A two-dimensional acceptor with heavy–light hole mixing

In effective atomic units H = ½p² + 0.2[(p_x² − p_y²)σ_x + 2p_xp_yσ_y] − 0.1σ_z − 1/r, with Pauli matrices σ for the two hole subbands. Enclose E, the lowest level with F_z = L_z + σ_z = 0, in the 2D continuum.

Bounds are rounded outwards (lower ones down, upper ones up), and each ε up to which W ≥ 0 is proved is rounded down. Gaps and percentages come from the printed numbers.

The bands' inverse masses are 0.6 and 1.4. At p = 0 the states σ_z = 1, −1 have energies −0.1 and 0.1, so the lowest edge is E₀ = −0.1. The kinetic energy is ½p·Gp for a 4×4 matrix G, whose symmetric choice has eigenvalues 0.2, 1 (×2) and 1.8. The momenta commute, so 0.4iε_abσ_z can be added to G_ab for free, which makes them 0.6 (×3) and 2.2.

The kinetic energy is at least 0.3p², and the sector's lowest Coulomb level has n = 3/2, so E ≥ −1/(2·0.6·1.5²) − 0.1 ≥ −0.4704. From above, the trial function r e^(−λr) with n, m, spin = 3/2, −1, ↑ has ⟨H⟩ = 0.5λ² − (2/3)λ − 0.1, and λ = 0.67 gives E ≤ −0.3222.

To prove E ≥ ε, show that H − ε has no negative eigenvalue. For a share t of the kinetic energy, write H − ε = [t(p² + λ²)/2 − 1/r] + W. The bracket is diagonal in the Sturmians, which are Coulomb functions with the common exponent λ and ⟨1/r⟩ = 1. Its entries are tλn − 1, with n = radial nodes + |m| + ½, so only the first few are negative. W is a sum of squares ‖Xψ‖². Projecting each Xψ on a few Sturmians can only lower it, and leaves a finite matrix (Bazley–Fox).

Take t = 0.59, λ = 1.15 and ε = −0.4902, so that W = ½p·(G − 0.59)p + diag(0.0000625, 0.2000625). Drop the last term, which is positive. Let c₁ to c₈ be ψ's coefficients on (n, m, spin) = (3/2, 1, ↓), (3/2, −1, ↑), (5/2, 1, ↓), (5/2, −1, ↑), (7/2, 1, ↓), (7/2, −1, ↑), (9/2, 1, ↓), (9/2, −1, ↑). The bracket is nonnegative on all others, and on these it gives
  0.01775c₁² + 0.01775c₂² + 0.69625c₃² + 0.69625c₄² + 1.37475c₅² + 1.37475c₆² + 2.05325c₇² + 2.05325c₈².
Projected on n ≤ 7/2, the term in p·(G − t)p adds
  0.3533(c₁ + 0.9764c₂ + 0.5755c₃ + 0.5637c₄ − 0.004651c₅ − 0.002573c₇)²
  + 0.01648(c₂ + 0.03934c₃ + 0.5371c₄ + 0.09737c₅ − 0.09972c₆ + 0.05387c₇ − 0.05517c₈)²
  + 0.4699(c₃ + 0.9789c₄ + 0.7012c₅ + 0.6923c₆ − 0.004546c₇ + 7.611e-5 c₈)²
  + 0.01962(c₄ + 0.1400c₅ + 0.5642c₆ + 0.1084c₇ − 0.1107c₈)²
  + 0.5841(c₅ + 0.9852c₆ + (√15/5)c₇ + 0.7632c₈)²
  + 0.01712(c₆ + (√15/5)c₈)²
  + 0.2329(c₇ + (80/81)c₈)²
  + 0.005715(c₈)².
The sum has the diagonal 0.371, 0.371, 1.28, 1.28, 2.19, 2.19, 2.64, 2.64. Eliminating c₈ down to c₁ gives the pivots 2.64, 2.51, 2.07, 1.84, 1.21, 1.00, 0.323, 0.050. With no negative pivots, E ≥ −0.4902.

Now every square is projected on n ≤ N + 1. The upper bound is Rayleigh–Ritz's on n ≤ N, with its own λ, and both are checked in interval arithmetic.
N | functions | λ | t | lower | upper | gap/binding | seconds, given λ
3/2 | 2 | 1 | 0.599 | −0.4007 | −0.390 | 0.036 | 0.05
5/2 | 4 | 1 | 0.599 | −0.400530 | −0.40008 | 0.0015 | 0.05
7/2 | 6 | 1 | 0.599 | −0.400509 | −0.400482 | 9.0e-5 | 0.05
11/2 | 10 | 1 | 0.599 | −0.4005002 | −0.40049704 | 1.1e-5 | 0.04
15/2 | 14 | 1 | 0.599 | −0.4004983 | −0.40049706 | 4.1e-6 | 0.04
21/2 | 20 | 1 | 0.599 | −0.40049746 | −0.40049706 | 1.3e-6 | 0.05
29/2 | 28 | 1 | 0.599 | −0.40049720 | −0.40049706 | 4.7e-7 | 0.05
The binding energy obeys 0.30049706 ≤ E₀ − E ≤ 0.30049720, and relative gaps use its lower end. The earlier lower bounds fall short of the best upper one by 23% (heaviest mass) and 30% (the worked projection).

At N = 11/2 and λ = 1, a small t leaves more Sturmians with tλn < 1, and a large t makes W ≥ 0 fail sooner:
t | 1/(tλ) | W ≥ 0 is proved up to ε = | lower
0.06 | 16.7 | −0.1300 | none found
0.1 | 10.0 | −0.1500 | none found
0.3 | 3.33 | −0.2500 | −0.4020
0.59 | 1.69 | −0.3950 | −0.400529
0.599 | 1.67 | −0.3995 | −0.4005002

The best Ritz function's moments (uncertified), with the first trial's in brackets, are ⟨1/r⟩ ≈ 0.690 (0.447), ⟨r⟩ ≈ 1.98 (2.99), ⟨p²⟩ ≈ 1.09 (0.449) and ⟨σ_z⟩ ≈ 0.554 (1.00).

Other levels, bounded the same way:
sector | level | lower | upper | level − E ≥ | ≤
F_z = 1 | 1 | −2.39490 | −2.39463 | −1.99441 | −1.99413
F_z = 2 | 1 | −0.35180 | −0.35179 | 0.04869 | 0.04871
F_z = −1 | 1 | −2.21269 | −2.21242 | −1.81220 | −1.81192

Varying the coefficient of −σ_z:
coefficient of −σ_z | E₀ | binding at least | at most
0 | 0 | 0.37037 | 0.37038
0.05 | −0.05 | 0.32842 | 0.32843
0.1 | −0.1 | 0.30049 | 0.30050
0.2 | −0.2 | 0.27031 | 0.27033
0.4 | −0.4 | 0.24810 | 0.24811